Temple–Kato bounds from the top down for a particle on the 3-sphere

(a) A particle on the unit 3-sphere has H = −∇² + V with V = (1/2) cos θ − (1/2) cos²θ (ħ²/2m = 1), where θ is the angle from a pole. E₀ < E₁ < … are its levels among functions of θ alone. Starting from a crude lower bound on E₂, enclose E₁ and then E₀.
(b) As in (a), with V = (1/2) cos θ − cos²θ.
(c) As in (a), with V = (1/2) cos θ − 4 cos²θ.

Bounds are rounded outwards (lower ones down, upper ones up), and energy variances are rounded up. Gaps and percentages come from the rounded numbers as printed.

(a) Here ∇²ψ = ψ″ + 2ψ′ cot θ, with weight sin²θ. With c = cos θ ∈ [−1, 1], V = c/2 − c²/2.

Without V, level n is n(n + 2). Since
  V + 1 = −c²/2 + c/2 + 1 = (c + 1)(1 − c/2) ≥ 0
min–max gives E₂ ≥ 8 − 1 = 7.

Write η for a state's mean energy and σ² for its variance. For χ = 1/12 + c − c²/12, (H − 3)χ = c⁴/24 − 13c³/24 + c²/24 + c/24 − 1/12. Averaging over the normalized measure, ⟨cⁿ⁺²⟩/⟨cⁿ⟩ = (n + 1)/(n + 4) and odd moments vanish, so ⟨c²⟩ = 1/4, ⟨c⁴⟩ = 1/8, ⟨c⁶⟩ = 5/64 and ⟨c⁸⟩ = 7/128. Then
  ‖χ‖² = ⟨c⁴/144 − c³/6 + 71c²/72 + c/6 + 1/144⟩ = 1/1152 + 71/288 + 1/144 = 293/1152
  (χ, (H − 3)χ) = ⟨−c⁶/288 + 25c⁵/288 − 13c⁴/24 − c³/144 + 5c²/96 − 23c/288 − 1/144⟩ = −5/18432 − 13/192 + 5/384 − 1/144 = −1141/18432
  ‖(H − 3)χ‖² = ⟨c⁸/576 − 13c⁷/288 + 19c⁶/64 − c⁵/24 − 29c⁴/576 + 3c³/32 − c²/192 − c/144 + 1/144⟩ = 7/73728 + 95/4096 − 29/4608 − 1/768 + 1/144 = 1669/73728
so η₁ = 3 + (−1141/18432)/(293/1152) = 12923/4688 and σ₁² = (1669/73728)/(293/1152) − (1141/4688)² < 0.0298. As (H − E₁)(H − 7) ≥ 0, E₁ ≥ 12923/4688 − 0.0298/(7 − 12923/4688) > 2.7495.

Now E₁ ≥ 8/3 serves in Temple's inequality for the lowest level. For ψ = 1 − c/4, Hψ = c³/8 − 5c²/8 − c/4. With the same moments,
  ‖ψ‖² = ⟨c²/16 − c/2 + 1⟩ = 1/64 + 1 = 65/64
  (ψ, Hψ) = ⟨−c⁴/32 + 9c³/32 − 9c²/16 − c/4⟩ = −1/256 − 9/64 = −37/256
  ‖Hψ‖² = ⟨c⁶/64 − 5c⁵/32 + 21c⁴/64 + 5c³/16 + c²/16⟩ = 5/4096 + 21/512 + 1/64 = 237/4096
so η = (−37/256)/(65/64) = −37/260 and σ² = (237/4096)/(65/64) − (37/260)² < 0.0368. Thus E₀ ≥ −37/260 − 0.0368/(8/3 + 37/260) > −0.1555.

Since E₀ ≤ −37/260, also (H + 37/260)(H − E₁) ≥ 0, and χ gives Kato's E₁ ≤ 12923/4688 + 0.0298/(12923/4688 + 37/260) < 2.7669.

So −0.1555 ≤ E₀ ≤ −0.1423, a gap of 1.6% of the zero-point energy (0.851). Numerically (uncertified) E₀ ≈ −0.14930. On the same scale the lower bound misses it by 0.73%, and the upper by 0.82%. The interval 2.7495 ≤ E₁ ≤ 2.7669, around the numerical 2.75866, is 0.60% of the numerical spacing. Note that η₁ ≈ 2.75661 lies below E₁, so it is no upper bound.

(b) With c = cos θ ∈ [−1, 1], V = c/2 − c².

Without V, level n is n(n + 2). Since
  V + 3/2 = −c² + c/2 + 3/2 = (c + 1)(3/2 − c) ≥ 0
min–max gives E₂ ≥ 8 − 3/2 = 13/2.

For χ = 1/20 + c, (H − 3)χ = −c³ + 9c²/20 + c/40 − 3/20. Averaging over the normalized measure, ⟨cⁿ⁺²⟩/⟨cⁿ⟩ = (n + 1)/(n + 4) and odd moments vanish, so ⟨c²⟩ = 1/4, ⟨c⁴⟩ = 1/8 and ⟨c⁶⟩ = 5/64. Then
  ‖χ‖² = ⟨c² + c/10 + 1/400⟩ = 1/4 + 1/400 = 101/400
  (χ, (H − 3)χ) = ⟨−c⁴ + 2c³/5 + 19c²/400 − 119c/800 − 3/400⟩ = −1/8 + 19/1600 − 3/400 = −193/1600
  ‖(H − 3)χ‖² = ⟨c⁶ − 9c⁵/10 + 61c⁴/400 + 129c³/400 − 43c²/320 − 3c/400 + 9/400⟩ = 5/64 + 61/3200 − 43/1280 + 9/400 = 551/6400
so η₁ = 3 + (−193/1600)/(101/400) = 1019/404 and σ₁² = (551/6400)/(101/400) − (193/404)² < 0.113. As (H − E₁)(H − 13/2) ≥ 0, E₁ ≥ 1019/404 − 0.113/(13/2 − 1019/404) > 2.49386.

Now E₁ ≥ 12/5 serves in Temple's inequality for the lowest level. For ψ = 1 − c/5 + 3c²/20, Hψ = −3c⁴/20 + 11c³/40 + c²/10 − c/10 − 3/10. With ⟨c⁸⟩ = 7/128 as well,
  ‖ψ‖² = ⟨9c⁴/400 − 3c³/50 + 17c²/50 − 2c/5 + 1⟩ = 9/3200 + 17/200 + 1 = 3481/3200
  (ψ, Hψ) = ⟨−9c⁶/400 + 57c⁵/800 − 19c⁴/100 + 6c³/25 + 3c²/40 − c/25 − 3/10⟩ = −9/5120 − 19/800 + 3/160 − 3/10 = −7853/25600
  ‖Hψ‖² = ⟨9c⁸/400 − 33c⁷/400 + 73c⁶/1600 + 17c⁵/200 + 9c⁴/200 − 37c³/200 − c²/20 + 3c/50 + 9/100⟩ = 63/51200 + 73/20480 + 9/1600 − 1/80 + 9/100 = 9003/102400
so η = (−7853/25600)/(3481/3200) = −7853/27848 and σ² = (9003/102400)/(3481/3200) − (7853/27848)² < 0.00131. Thus E₀ ≥ −7853/27848 − 0.00131/(12/5 + 7853/27848) > −0.28249.

Since E₀ ≤ −7853/27848, also (H + 7853/27848)(H − E₁) ≥ 0, and χ gives Kato's E₁ ≤ 1019/404 + 0.113/(1019/404 + 7853/27848) < 2.56258.

So −0.28249 ≤ E₀ ≤ −0.28199, a gap of 0.041% of the zero-point energy (1.22). Numerically (uncertified) E₀ ≈ −0.282105. On the same scale the lower bound misses it by 0.032%, and the upper by 0.0094%. The interval 2.49386 ≤ E₁ ≤ 2.56258, around the numerical 2.506655, is 2.5% of the numerical spacing.

(c) With c = cos θ ∈ [−1, 1], V = c/2 − 4c².

Without V, level n is n(n + 2). Since
  V + 9/2 = −4c² + c/2 + 9/2 = (c + 1)(9/2 − 4c) ≥ 0
min–max gives E₂ ≥ 8 − 9/2 = 7/2.

For χ = c, (H − 1)χ = −4c³ + c²/2 + 2c. Averaging over the normalized measure, ⟨cⁿ⁺²⟩/⟨cⁿ⟩ = (n + 1)/(n + 4) and odd moments vanish, so ⟨c²⟩ = 1/4, ⟨c⁴⟩ = 1/8 and ⟨c⁶⟩ = 5/64. Then
  ‖χ‖² = ⟨c²⟩ = 1/4
  (χ, (H − 1)χ) = ⟨−4c⁴ + c³/2 + 2c²⟩ = −1/2 + 1/2 = 0
  ‖(H − 1)χ‖² = ⟨16c⁶ − 4c⁵ − 63c⁴/4 + 2c³ + 4c²⟩ = 5/4 − 63/32 + 1 = 9/32
so η₁ = 1 and σ₁² = (9/32)/(1/4) = 9/8. As (H − E₁)(H − 7/2) ≥ 0, E₁ ≥ 1 − (9/8)/(7/2 − 1) = 11/20 = 0.55.

Now E₁ ≥ 1/2 serves in Temple's inequality for the lowest level. For ψ = 1 − c/6 + 2c²/3, (H + 1)ψ = −8c⁴/3 + c³ + 23c²/12 − c/6 − 1/3. With ⟨c⁸⟩ = 7/128 as well,
  ‖ψ‖² = ⟨4c⁴/9 − 2c³/9 + 49c²/36 − c/3 + 1⟩ = 1/18 + 49/144 + 1 = 67/48
  (ψ, (H + 1)ψ) = ⟨−16c⁶/9 + 10c⁵/9 − 14c⁴/9 + 41c³/72 + 31c²/18 − c/9 − 1/3⟩ = −5/36 − 7/36 + 31/72 − 1/3 = −17/72
  ‖(H + 1)ψ‖² = ⟨64c⁸/9 − 16c⁷/3 − 83c⁶/9 + 85c⁵/18 + 737c⁴/144 − 47c³/36 − 5c²/4 + c/9 + 1/9⟩ = 7/18 − 415/576 + 737/1152 − 5/16 + 1/9 = 41/384
so η = −1 + (−17/72)/(67/48) = −235/201 and σ² = (41/384)/(67/48) − (34/201)² < 0.0479. Thus E₀ ≥ −235/201 − 0.0479/(1/2 + 235/201) > −1.1979.

Since E₀ ≤ −235/201, also (H + 235/201)(H − E₁) ≥ 0, and χ gives Kato's E₁ ≤ 1 + (9/8)/(1 + 235/201) = 5297/3488 < 1.5187.

So −1.1979 ≤ E₀ ≤ −1.1691, a gap of 0.87% of the zero-point energy (3.32). Numerically (uncertified) E₀ ≈ −1.17964. On the same scale the lower bound misses it by 0.55%, and the upper by 0.32%. The interval 0.5500 ≤ E₁ ≤ 1.5187, around the numerical 0.94522, is 46% of the numerical spacing.